# Turning a rounded numerical certificate into a proof: the out-of-plane π electrons of thioketene with its C1–C2 bond stretched to 1.45 Å

Thioketene (C₂H₂S, SMILES C=C=S, with its heavy atoms numbered from the left), with its C1–C2 bond stretched from 1.29 to 1.45 Å. We keep 4 electrons in 3 localized RHF/cc-pVDZ orbitals, and freeze the other 26. Filled in the mean field: 1 = p(S), 2 = π(C1–C2). Empty: 3 = π*(C1–C2).

H = Σ h_pq E_pq + ½ Σ (pq|rs) (E_pq E_rs − δ_qr E_ps), where E_pq = a†_p↑ a_q↑ + a†_p↓ a_q↓. It is defined by these rounded integrals, in units of 10 millihartree, with h_pq = h_qp and (pq|rs) = (qp|rs) = (rs|pq). Any others are zero.
h11 = −131, h22 = −130, h33 = −107, h12 = −11, h13 = 4, h23 = 10
(11|11) = 44, (11|22) = 24, (11|33) = 29, (22|22) = 44, (22|33) = 43, (33|33) = 46
(12|12) = 2, (13|13) = 5, (23|23) = 13
(11|12) = 2, (11|13) = 6, (11|23) = −6, (22|13) = −7, (22|23) = 1, (33|12) = 1, (33|13) = −6, (33|23) = −3
(12|23) = −4

Proved bounds are rounded outwards, and the gaps between them come from the printed numbers. Means, estimates and other approximate numbers below are rounded one at a time, so a list of them can miss its exact total in the last digit, and one that shows as zero may just be small.

Let E be the lowest energy of 4 electrons with total spin 0. A numerical solver can find a sum of squares that nearly equals H − L, but its output is inexact, so it proves nothing as it stands. The aim is to repair it while giving up as little of L as possible. We keep very few digits here, so that the cost of each step shows.

## A trial state

H is small enough to diagonalize numerically, so we use the ground state and its energy to choose a short trial state, allowing up to nine configurations and 30 determinants in all. For an upper bound, mix these configurations, where |↑↓2⟩ means a†_1↑ a†_2↓ a†_3↑ a†_3↓ acting on the vacuum, and so on:
φ1 = |220⟩
φ2 = |202⟩
φ3 = |022⟩
φ4 = |↑↓2⟩ − |↓↑2⟩
The determinant |220⟩ has the energy −2·131 − 2·130 + 44 + 44 + 4·24 − 2·2 = −342. By the Slater–Condon rules, the lower triangle of ⟨φi|H + 342|φj⟩ is
φ1: 0
φ2: 13, 62
φ3: 5, 2, 104
φ4: 0, −14, −18, 130
Take ψ = 100 φ1 − 20 φ2 − 5 φ3 − 3 φ4. Then ⟨ψ|H + 342|ψ⟩ = −30250 and ⟨ψ|ψ⟩ = 10443, so E ≤ −342 − 30250/10443 ≤ −344.89.

## The solver's answer

Let e_pqrs = E_pq E_rs − δ_qr E_ps, n_p = E_pp and T_pq = E_pq + E_qp, with numbers in place of subscripts, as in e1123, let N count the electrons, and let S² be the square of their total spin. P_pp = a_p↓ a_p↑ and P_pq = a_q↓ a_p↑ + a_p↓ a_q↑ remove singlet pairs. R_pq = (√2 a_q↑ a_p↑, a_q↓ a_p↑ + a_q↑ a_p↓, √2 a_q↓ a_p↓) removes a triplet pair. S_pq = ½ a_p† σ a_q, with σ the Pauli matrices, is a spin vector. Products of vectors are summed over their components. We give the solver a small penalty, refined over three runs, that favours using fewer operators. Here we let the solver use only one-electron operators and the adjoints of the P and R. The solver says that H − L ≈ Σ G_XY X†Y + Z, with L = −344.9, where
Z = (N − 4)(−75.1 + 7 n1 + 25.6 n2 + 26.7 n3 + 3.6 T12 − 5.4 T13 + 0.4 T23) + 2.7 S²
vanishes on the states in question. G should be positive semidefinite, which would make the first part a sum of squares. It has these blocks, shown by their lower triangles.

Block 1:
P11†: 33.8
P22†: 8.8, 2.3
P33†: 3.6, 0.9, 0.4
P12†: −1.4, −0.4, −0.1, 0.1
P13†: 11.4, 3, 1.2, −0.5, 3.9
P23†: 1.5, 0.4, 0.2, −0.1, 0.5, 0.1

Block 2:
n1: 0.1
E12: −1, 7.6
E13: −0.4, 3.2, 7.3
E21: 0.2, −1.7, −0.7, 0.4
n2: −0.1, 0.9, 0.4, −0.2, 0.1
E23: −0.2, 1, 3.4, −0.5, 0.3, 19.3
E31: 0, 0.1, 0.2, 0, 0, −0.4, 0
E32: 0, 0.1, 0.5, −0.1, 0.1, 3.9, −0.1, 0.8
n3: 0, −0.1, 0, 0, 0, 0, 0, 0, 0

Block 3:
S11: 0
S12: −0.6, 14
S13: −0.6, 11.5, 14.6
S21: −0.1, 2.3, 1.5, 0.4
S22: −0.3, 4.8, 7.3, 0.5, 3.8
S23: −0.3, 10.9, 3.2, 2.3, 0.1, 14.8
S31: 0, −0.3, −0.6, 0, −0.3, 0.2, 0
S32: 0, −1.8, −0.2, −0.4, 0.2, −2.9, −0.1, 0.6
S33: −0.2, 5.1, 2.4, 1, 0.6, 5.9, 0, −1.1, 2.5

## What is wrong with it

First, the identity isn't exact. To find the error ε = H − L − Z − Σ G X†Y, put everything in normal order, using
P_pr†P_qs = e_pqrs + e_psrq, halved for each P with two equal indices
E_qp†E_rs = e_pqrs + δ_qr E_ps
S_qp†S_rs = ¾ δ_qr E_ps − ¼ e_pqrs − ½ e_psrq
The adjoints of P and R give the same two-electron terms, along with one-electron terms and constants from their commutators. An operator and its adjoint have the same mean in a real state, so we count them together. For example, here are a few coefficients in H, less those in Z and in each block that has them:
e1112: 4 − 7.2 + 2.8 + 1.6 − 1.05 = 0.15
e1113: 12 + 10.8 − 22.8 + 0.8 − 0.9 = −0.1
e1123: −12 − 0.8 + 1 + 0.4 + 11.35 = −0.05
e1233: 2 − 7.2 − 1 + 0.2 + 6.15 = 0.15
e1322: −14 + 10.8 + 0.2 − 0.8 + 4 = 0.2
Altogether,
ε = −0.2 + 0.075 E11 − 0.1 E12 − 0.15 E13 + 0.075 E22 − 0.15 E23 + 0.05 E33 + 0.025 e1111 + 0.15 e1112 − 0.1 e1113 − 0.1 e1122 − 0.05 e1123 − 0.05 e1133 + 0.05 e1212 − 0.1 e1221 + 0.15 e1222 + 0.25 e1223 + 0.05 e1231 − 0.05 e1232 + 0.15 e1233 + 0.1 e1313 + 0.2 e1322 − 0.05 e1331 + 0.05 e1332 + 0.025 e2222 + 0.05 e2223 − 0.05 e2233 − 0.05 e2323 − 0.05 e2332

Second, an optimal G has eigenvalues at zero, and rounding pushes some of them below it. The blocks' lowest eigenvalues, rounded down and checked exactly, are −0.06, −0.064 and −0.099.

## The crudest repair

The mean of each E is at most 2 in size, and that of each e at most 4. Adding up the sizes of the coefficients gives ε ≥ −0.2 − 2·0.6 − 4·1.9 = −9. A block whose lowest eigenvalue is −η is at least −η Σ X†X, and each X†X is at most its largest eigenvalue:
block 1: Σ X†X ≤ 1 + 1 + 1 + 2 + 2 + 2 = 9
block 2: Σ X†X ≤ 4 + 2 + 2 + 2 + 4 + 2 + 2 + 2 + 4 = 24
block 3: Σ X†X ≤ 0.75 + 1.5 + 1.5 + 1.5 + 0.75 + 1.5 + 1.5 + 1.5 + 0.75 = 11.25
So E ≥ −344.9 − 9 − 9·0.06 − 24·0.064 − 11.25·0.099 = −357.08975.

## Using the number of pairs

That allows every term of ε to be as bad as the limits of 2 and 4 permit, all at once, although its mean in ψ is only about 0.01. A better way is to treat ε like a Hamiltonian. For a fixed number of particles it is a constant plus a sum over pairs, with its one-particle part shared among each particle's partners. So it is at least that constant, plus the number of singlet pairs times the lowest singlet eigenvalue of that two-particle matrix, and the same for triplets. Here the electrons form 3 singlet and 3 triplet pairs, and the 2 holes 1 and 0. With the eigenvalues rounded down,
by electrons, ε ≥ −0.2 − 3·0.338 − 3·0.063 = −1.403
by holes, ε ≥ −0.1 − 0.598 = −0.698

The same method applies to the sum of the terms −η Σ X†X, whose mean in ψ is about −1.13. By electrons, it is at least −0.54 − 3·0.256 + 3·0.021 = −1.245. By holes, it is at least −0.768 − 0.417 = −1.185. So E ≥ −344.9 − 0.698 − 1.185 = −346.783.

## Letting the pair blocks absorb the errors

An error only matters in the directions where G is nearly zero. Elsewhere G can absorb it for nothing. The blocks of P and R are themselves a two-particle matrix for electrons, and those of their adjoints are one for holes. So add ε, and the terms −η Σ X†X of all the other blocks, to one of these before taking its lowest eigenvalues.
With block 1, by holes, the sum is at least −0.868 − 0.802 = −1.67.
So E ≥ −344.9 − 1.67 = −346.57.

## Raising only the cheap diagonal entries

Adding η to every diagonal entry of a block costs η times the mean of Σ X†X. It may be cheaper to raise only the entries that its negative directions need, and among those to prefer an X†X with a small mean in ψ.
In block 2 the means are about 3.99, 0.01, 0.01, 0.08, 3.84, 0.08, 1.92, 1.92 and 0.17. Adding 0.05 for n1, 0.53 for E12, 0.04 for E21, 0.04 for n2, 0.05 for E31, 0.09 for E32 and 0.08 for n3 makes it positive.
In block 3 the means are about 0.00, 0.00, 0.00, 0.06, 0.00, 0.06, 1.44, 1.44 and 0.00. Adding 0.21 for S11, 0.02 for S12, 0.32 for S13, 0.17 for S21, 0.09 for S31, 0.06 for S32 and 0.03 for S33 makes it positive.
With these in place of the terms in η, the sum by holes is at least −0.78 − 1.471 = −2.251. So E ≥ −344.9 − 2.251 = −347.151.

## Writing out the squares instead

Another way to make a block positive is to write it as explicit squares. Complete the square on its largest diagonal entry, round the coefficients, and repeat until only rounding errors are left. Squares are positive however they are rounded, and what is left of the block joins ε.
block 2: 19.3|E23 − 0.01 n1 + 0.05 E12 + 0.18 E13 − 0.03 E21 + 0.02 n2 − 0.02 E31 + 0.2 E32|² + 7.55|E12 − 0.13 n1 + 0.4 E13 − 0.22 E21 + 0.12 n2 + 0.02 E31 − 0.01 E32 − 0.01 n3|² + 5.47|E13 + 0.01 n1 + 0.01 E21 − 0.01 n2 + 0.04 E31 − 0.03 E32 + 0.01 n3|²
block 3: 14.8|S23 − 0.02 S11 + 0.74 S12 + 0.22 S13 + 0.16 S21 + 0.01 S22 + 0.01 S31 − 0.2 S32 + 0.4 S33|² + 13.9|S13 − 0.04 S11 + 0.65 S12 + 0.07 S21 + 0.52 S22 − 0.05 S31 + 0.03 S32 + 0.08 S33|²
With no terms in η, the sum by holes is then at least −0.121988 − 0.802 = −0.923988. So E ≥ −344.9 − 0.923988 = −345.823988.

## What each repair costs

| repair | loss from L, in millihartree |
| --- | --- |
| adding up the sizes | 122 |
| counting pairs | 18.8 |
| absorbing the errors | 16.7 |
| raising only the cheap entries | 22.5 |
| writing out the squares | 9.24 |

## Result

So, rounding outwards, −345.83 ≤ E ≤ −344.89 is proved for this Hamiltonian. The window is 0.94 wide (about 9.4 millihartree). Diagonalizing in floating point gives E ≈ −344.90, which isn't part of the proof.

# The same method for the out-of-plane π electrons of thioketene with its C1–C2 bond stretched to 1.95 Å

Thioketene (C₂H₂S, SMILES C=C=S, with its heavy atoms numbered from the left), with its C1–C2 bond stretched from 1.29 to 1.95 Å. Bond lengths in Å: C2–S 1.56. We keep 4 electrons in 3 localized RHF/cc-pVDZ orbitals, and freeze the other 26. Filled in the mean field: 1 = π(C2–S), 2 = π(C1–C2). Empty: 3 = π*(C1–C2–S).

H = Σ h_pq E_pq + ½ Σ (pq|rs) (E_pq E_rs − δ_qr E_ps), where E_pq = a†_p↑ a_q↑ + a†_p↓ a_q↓. It is defined by these rounded integrals, in units of 10 millihartree, with h_pq = h_qp and (pq|rs) = (qp|rs) = (rs|pq). Any others are zero.
h11 = −129, h22 = −111, h33 = −106, h12 = −7, h13 = 5, h23 = 5
(11|11) = 43, (11|22) = 20, (11|33) = 34, (22|22) = 43, (22|33) = 32, (33|33) = 43
(12|12) = 1, (13|13) = 8, (23|23) = 9
(11|12) = 1, (11|13) = 4, (11|23) = −7, (22|13) = −6, (22|23) = 7, (33|12) = 3, (33|13) = −7, (33|23) = −6
(12|13) = −2, (12|23) = −3, (13|23) = 1

Let E be the lowest energy of 4 electrons with total spin 0.

## A trial state

H is small enough to diagonalize numerically, so we use the ground state and its energy to choose a short trial state, allowing up to nine configurations and 30 determinants in all. For an upper bound, mix these configurations, where |2↑↓⟩ means a†_1↑ a†_1↓ a†_2↑ a†_3↓ acting on the vacuum, and so on:
φ1 = |220⟩
φ2 = |202⟩
φ3 = |022⟩
φ4 = |2↑↓⟩ − |2↓↑⟩
The determinant |220⟩ has the energy −2·129 − 2·111 + 43 + 43 + 4·20 − 2·1 = −316. By the Slater–Condon rules, the lower triangle of ⟨φi|H + 316|φj⟩ is
φ1: 0
φ2: 9, 52
φ3: 8, 1, 78
φ4: 0, −26, 4, 48
Take ψ = 100 φ1 − 21 φ2 − 9 φ3 − 9 φ4. Then ⟨ψ|H + 316|ψ⟩ = −27864 and ⟨ψ|ψ⟩ = 10684, so E ≤ −316 − 27864/10684 ≤ −318.60.

## The solver's answer

Here we let the solver use only one-electron operators and the adjoints of the P and R. The solver says that H − L ≈ Σ G_XY X†Y + Z, with L = −318.62, where
Z = (N − 4)(−55.7 + 19.4 n1 − n2 + 25.4 n3 + 3.6 T12 − 3.4 T13 − 5.4 T23) + 1.8 S²
vanishes on the states in question. G should be positive semidefinite, which would make the first part a sum of squares. It has these blocks, shown by their lower triangles.

Block 1:
P11†: 9.3
P22†: 1, 48
P33†: 1.6, 7.7, 1.6
P12†: −2.6, −3.6, −0.5, 2.2
P13†: 2.9, −2.7, −0.3, −1.5, 1.8
P23†: −3, 12.2, 0.6, −2.3, −0.1, 8.3

Block 2:
R12†: 0
R13†: 0.2, 1.5
R23†: 0.1, 0.9, 0.5

Block 3:
E12: 0
E13: −0.4, 15.2
E21: 0, 0.7, 0
n2: 0, 0.3, 0, 0
E23: −0.3, 2.7, 0.2, 0.3, 3
E31: 0, 1.3, 0.1, 0, 0.3, 0.1
E32: −0.1, 0.7, 0, 0.1, 0.6, 0.1, 0.1
n3: 0, −0.3, 0, 0, −0.3, 0, −0.1, 0

Block 4:
S11: 1.6
S12: −0.2, 0
S13: −6.6, 0.7, 27.2
S21: 0.1, 0, −0.4, 0
S22: −0.5, 0, 2.2, 0, 0.2
S23: −0.6, 0.1, 2.4, 0, 0.2, 0.3
S31: 0.6, −0.1, −2.5, 0, −0.2, −0.2, 0.2
S32: 0.1, 0, −0.5, 0, −0.1, 0, 0, 0
S33: −1.1, 0.3, 4.5, 0, 0.1, 0.9, −0.4, 0.2, 4.5

## What is wrong with it

First, the identity isn't exact. To find the error ε = H − L − Z − Σ G X†Y, put everything in normal order, using
P_pr†P_qs = e_pqrs + e_psrq, halved for each P with two equal indices
R_pr†R_qs = e_pqrs − e_psrq
For example, here are a few coefficients in H, less those in Z and in each block that has them:
e1123: −14 + 10.8 + 3 − 0.4 + 0.45 = −0.15
e1223: −6 + 4.6 − 0.2 − 0.2 + 2 = 0.2
e1233: 6 − 7.2 + 0.2 − 1.8 + 2.55 = −0.25
e1331: 8 + 1.8 − 1.8 + 1.5 − 15.3 + 5.75 = −0.05
e2332: 9 + 1.8 − 8.3 + 0.5 − 3.1 + 0.175 = 0.075
Altogether,
ε = 0.32 − 0.1 E11 + 0.5 E12 − 0.3 E13 + 0.1 E22 + 0.15 E23 + 0.05 E33 − 0.15 e1112 + 0.05 e1122 − 0.15 e1123 − 0.05 e1133 − 0.15 e1213 + 0.1 e1221 + 0.2 e1223 − 0.15 e1231 + 0.15 e1232 − 0.25 e1233 + 0.05 e1313 − 0.05 e1323 − 0.05 e1331 − 0.1 e1332 + 0.15 e1333 − 0.25 e2223 − 0.1 e2233 + 0.1 e2323 + 0.075 e2332 + 0.05 e2333 + 0.025 e3333

Second, an optimal G has eigenvalues at zero, and rounding pushes some of them below it. The blocks' lowest eigenvalues, rounded down and checked exactly, are −0.036, −0.043, −0.162 and −0.119.

## The crudest repair

Adding up the sizes of the coefficients gives ε ≥ 0.32 − 2·1.2 − 4·2.4 = −11.68. A block whose lowest eigenvalue is −η is at least −η Σ X†X, and each X†X is at most its largest eigenvalue:
block 1: Σ X†X ≤ 1 + 1 + 1 + 2 + 2 + 2 = 9
block 2: Σ X†X ≤ 6 + 6 + 6 = 18
block 3: Σ X†X ≤ 2 + 2 + 2 + 4 + 2 + 2 + 2 + 4 = 20
block 4: Σ X†X ≤ 0.75 + 1.5 + 1.5 + 1.5 + 0.75 + 1.5 + 1.5 + 1.5 + 0.75 = 11.25
So E ≥ −318.62 − 11.68 − 9·0.036 − 18·0.043 − 20·0.162 − 11.25·0.119 = −335.97675.

## Using the number of pairs

That allows every term of ε to be as bad as the limits of 2 and 4 permit, all at once, although its mean in ψ is only about 0.31. A better way is to treat ε like a Hamiltonian. Here the electrons form 3 singlet and 3 triplet pairs, and the 2 holes 1 and 0. With the eigenvalues rounded down,
by electrons, ε ≥ 0.32 − 3·0.265 − 3·0.243 = −1.204
by holes, ε ≥ −0.18 − 0.143 = −0.323

The same method applies to the sum of the terms −η Σ X†X, whose mean in ψ is about −1.69. By electrons, it is at least −1.098 − 3·0.476 + 3·0.039 = −2.409. By holes, it is at least −1.296 − 1.041 = −2.337. So E ≥ −318.62 − 0.323 − 2.337 = −321.28.

## Letting the pair blocks absorb the errors

The blocks of P and R are themselves a two-particle matrix for electrons, and those of their adjoints are one for holes. So add ε, and the terms −η Σ X†X of all the other blocks, to one of these before taking its lowest eigenvalues.
With blocks 1 and 2, by holes, the sum is at least −1.476 − 0.629 = −2.105.
So E ≥ −318.62 − 2.105 = −320.725.

## Raising only the cheap diagonal entries

In block 3 the means are about 0.02, 0.02, 0.10, 3.79, 0.11, 1.89, 1.90 and 0.21. Adding 0.48 for E12, 0.15 for E21, 0.1 for n2, 0.13 for E31, 0.15 for E32 and 0.31 for n3 makes it positive.
In block 4 the means are about 0.00, 0.01, 0.01, 0.07, 0.01, 0.06, 1.42, 1.40 and 0.01. Adding 0.07 for S11, 0.23 for S12, 0.13 for S21, 0.13 for S22, 0.11 for S23, 0.12 for S31 and 0.11 for S32 makes it positive.
With these in place of the terms in η, the sum by holes is at least −1.82 − 0.547 = −2.367. So E ≥ −318.62 − 2.367 = −320.987.

## Writing out the squares instead

block 3: 15.2|E13 − 0.03 E12 + 0.05 E21 + 0.02 n2 + 0.18 E23 + 0.09 E31 + 0.05 E32 − 0.02 n3|² + 2.51|E23 − 0.09 E12 + 0.03 E21 + 0.1 n2 + 0.02 E31 + 0.18 E32 − 0.1 n3|²
block 4: 27.2|S13 − 0.24 S11 + 0.03 S12 − 0.01 S21 + 0.08 S22 + 0.09 S23 − 0.09 S31 − 0.02 S32 + 0.17 S33|² + 3.71|S33 + 0.04 S12 + 0.01 S21 − 0.07 S22 + 0.13 S23 + 0.08 S32|²
With no terms in η, the sum by holes is then at least −0.18 − 0.089 = −0.269. So E ≥ −318.62 − 0.269 = −318.889.

## What each repair costs

| repair | loss from L, in millihartree |
| --- | --- |
| adding up the sizes | 174 |
| counting pairs | 26.6 |
| absorbing the errors | 21.1 |
| raising only the cheap entries | 23.7 |
| writing out the squares | 2.69 |

## Result

So, rounding outwards, −318.89 ≤ E ≤ −318.60 is proved for this Hamiltonian. The window is 0.29 wide (about 2.9 millihartree). Diagonalizing in floating point gives E ≈ −318.62, which isn't part of the proof.

# The same method for the out-of-plane π electrons of thioketene with its C1–C2 bond stretched to 2.70 Å

Thioketene (C₂H₂S, SMILES C=C=S, with its heavy atoms numbered from the left), with its C1–C2 bond stretched from 1.29 to 2.70 Å. Bond lengths in Å: C2–S 1.56. We keep 4 electrons in 3 localized RHF/cc-pVDZ orbitals, and freeze the other 26. Filled in the mean field: 1 = π(C2–S), 2 = p(C1). Empty: 3 = π*(C2–S).

H = Σ h_pq E_pq + ½ Σ (pq|rs) (E_pq E_rs − δ_qr E_ps), where E_pq = a†_p↑ a_q↑ + a†_p↓ a_q↓. It is defined by these rounded integrals, in units of 10 millihartree, with h_pq = h_qp and (pq|rs) = (qp|rs) = (rs|pq). Any others are zero.
h11 = −118, h22 = −109, h33 = −93, h12 = −1, h13 = −3
(11|11) = 43, (11|22) = 14, (11|33) = 39, (22|22) = 52, (22|33) = 18, (33|33) = 49
(13|13) = 10, (23|23) = 1
(11|13) = −2, (11|23) = 2, (22|13) = 3, (22|23) = −3, (33|12) = 1, (33|13) = 8, (33|23) = 2
(12|13) = 1

Let E be the lowest energy of 4 electrons with total spin 0.

## A trial state

H is small enough to diagonalize numerically, so we use the ground state and its energy to choose a short trial state, allowing up to nine configurations and 30 determinants in all. For an upper bound, mix these configurations, where |220⟩ means a†_1↑ a†_1↓ a†_2↑ a†_2↓ acting on the vacuum, and so on:
φ1 = |220⟩
φ2 = |022⟩
The determinant |220⟩ has the energy −2·118 − 2·109 + 43 + 52 + 4·14 = −303. By the Slater–Condon rules, the lower triangle of ⟨φi|H + 303|φj⟩ is
φ1: 0
φ2: 10, 70
Take ψ = 20 φ1 − 3 φ2. Then ⟨ψ|H + 303|ψ⟩ = −570 and ⟨ψ|ψ⟩ = 409, so E ≤ −303 − 570/409 ≤ −304.39.

## The solver's answer

Here we let the solver use only one-electron operators and the adjoints of the P and R. The solver says that H − L ≈ Σ G_XY X†Y + Z, with L = −304.43, where
Z = (N − 4)(−59.9 + 24.5 n1 − 4.6 n2 + 27.6 n3 + 0.6 T12 + 3 T13 + 1.4 T23) + 2 S²
vanishes on the states in question. G should be positive semidefinite, which would make the first part a sum of squares. It has these blocks, shown by their lower triangles.

Block 1:
P11†: 0
P22†: 1.3, 64.3
P33†: 0, 0.8, 0
P12†: 0, −0.5, 0, 0
P23†: −0.1, −3.9, 0, 0, 0.2

Block 2:
n1: 0
E12: 0, 0
E13: −0.4, −0.1, 16.3
E21: −0.1, −0.2, 4.4, 4.4
n2: 0, 0, 0.1, 0, 0
E23: 0.2, 0, −0.7, 0, −0.2, 4.9
E31: −0.1, 0, 2.3, 0.6, 0, −0.1, 0.3
n3: 0, 0, 0.2, 0.1, 0, 0.2, 0, 0

Block 3:
S11: 2
S12: 0.1, 0
S13: 7, 0.4, 25.8
S21: 0.5, 0.6, 4.5, 9.8
S22: −0.1, 0, −0.1, 0.1, 0
S23: −0.9, 0, 0, 0.3, 0.4, 8.4
S31: −1, −0.1, −3.5, −0.7, 0, 0, 0.5
S32: 0, 0, −0.1, 0, 0, −0.1, 0, 0
S33: −1.9, −0.1, −7.4, −1.2, 0, −0.6, 1, 0, 2.2

## What is wrong with it

First, the identity isn't exact.
For example, here are a few coefficients in H, less those in Z and in each block that has them:
e1123: 4 − 2.8 − 0.4 − 0.75 = 0.05
e1133: 39 − 51.1 + 12.2 = 0.1
e1233: 2 − 1.2 − 0.2 − 0.65 = −0.05
e1331: 10 + 2 − 16.6 + 4.675 = 0.075
e2333: 4 − 2.8 − 0.4 − 0.9 = −0.1
Altogether,
ε = 0.13 − 0.025 E11 + 0.3 E12 + 0.35 E13 + 0.1 E22 − 0.1 E33 − 0.1 e1112 − 0.05 e1122 + 0.05 e1123 + 0.1 e1133 − 0.05 e1221 − 0.05 e1222 + 0.05 e1223 − 0.05 e1231 − 0.05 e1233 + 0.15 e1313 + 0.05 e1322 + 0.05 e1323 + 0.075 e1331 + 0.1 e1332 − 0.05 e2222 + 0.05 e2323 − 0.1 e2333 + 0.05 e3333

Second, an optimal G has eigenvalues at zero, and rounding pushes some of them below it. The blocks' lowest eigenvalues, rounded down and checked exactly, are −0.084, −0.074 and −0.101.

## The crudest repair

Adding up the sizes of the coefficients gives ε ≥ 0.13 − 2·0.875 − 4·1.225 = −6.52. A block whose lowest eigenvalue is −η is at least −η Σ X†X, and each X†X is at most its largest eigenvalue:
block 1: Σ X†X ≤ 1 + 1 + 1 + 2 + 2 = 7
block 2: Σ X†X ≤ 4 + 2 + 2 + 2 + 4 + 2 + 2 + 4 = 22
block 3: Σ X†X ≤ 0.75 + 1.5 + 1.5 + 1.5 + 0.75 + 1.5 + 1.5 + 1.5 + 0.75 = 11.25
So E ≥ −304.43 − 6.52 − 7·0.084 − 22·0.074 − 11.25·0.101 = −314.30225.

## Using the number of pairs

That allows every term of ε to be as bad as the limits of 2 and 4 permit, all at once, although its mean in ψ is only about 0.04. A better way is to treat ε like a Hamiltonian. Here the electrons form 3 singlet and 3 triplet pairs, and the 2 holes 1 and 0. With the eigenvalues rounded down,
by electrons, ε ≥ 0.13 − 3·0.207 − 3·0.057 = −0.662
by holes, ε ≥ 0.23 − 0.398 = −0.168

The same method applies to the sum of the terms −η Σ X†X, whose mean in ψ is about −1.13. By electrons, it is at least −0.588 − 3·0.3 − 3·0.011 = −1.521. By holes, it is at least −0.888 − 0.471 = −1.359. So E ≥ −304.43 − 0.168 − 1.359 = −305.957.

## Letting the pair blocks absorb the errors

The blocks of P and R are themselves a two-particle matrix for electrons, and those of their adjoints are one for holes. So add ε, and the terms −η Σ X†X of all the other blocks, to one of these before taking its lowest eigenvalues.
With block 1, by holes, the sum is at least −0.658 − 0.649 = −1.307.
So E ≥ −304.43 − 1.307 = −305.737.

## Raising only the cheap diagonal entries

In block 2 the means are about 3.91, 0.04, 0.04, 0.00, 4.00, 0.00, 1.96 and 0.09. Adding 0.06 for n1, 0.05 for E12, 0.02 for n2, 0.09 for E31 and 0.13 for n3 makes it positive.
In block 3 the means are about 0.00, 0.03, 0.03, 0.00, 0.00, 0.00, 1.47, 1.47 and 0.00. Adding 0.22 for S11, 0.14 for S12, 0.09 for S22, 0.02 for S31, 0.02 for S32 and 0.1 for S33 makes it positive.
With these in place of the terms in η, the sum by holes is at least −0.61 − 0.419 = −1.029. So E ≥ −304.43 − 1.029 = −305.459.

## Writing out the squares instead

block 2: 16.3|E13 − 0.02 n1 − 0.01 E12 + 0.27 E21 + 0.01 n2 − 0.04 E23 + 0.14 E31 + 0.01 n3|² + 4.87|E23 + 0.04 n1 + 0.04 E21 − 0.04 n2 + 0.04 n3|² + 3.2|E21 − 0.01 n1 − 0.05 E12 − 0.01 n2 − 0.01 E31 + 0.02 n3|²
block 3: 25.8|S13 + 0.27 S11 + 0.02 S12 + 0.17 S21 − 0.14 S31 − 0.29 S33|² + 9.05|S21 − 0.08 S11 + 0.06 S12 + 0.01 S22 + 0.03 S23 − 0.01 S31 + 0.01 S33|² + 8.39|S23 − 0.1 S11 + 0.05 S22 − 0.01 S32 − 0.07 S33|²
With no terms in η, the sum by holes is then at least 0.198832 − 0.519 = −0.320168. So E ≥ −304.43 − 0.320168 = −304.750168.

## What each repair costs

| repair | loss from L, in millihartree |
| --- | --- |
| adding up the sizes | 98.7 |
| counting pairs | 15.3 |
| absorbing the errors | 13.1 |
| raising only the cheap entries | 10.3 |
| writing out the squares | 3.20 |

## Result

So, rounding outwards, −304.76 ≤ E ≤ −304.39 is proved for this Hamiltonian. The window is 0.37 wide (about 3.7 millihartree). Diagonalizing in floating point gives E ≈ −304.43, which isn't part of the proof.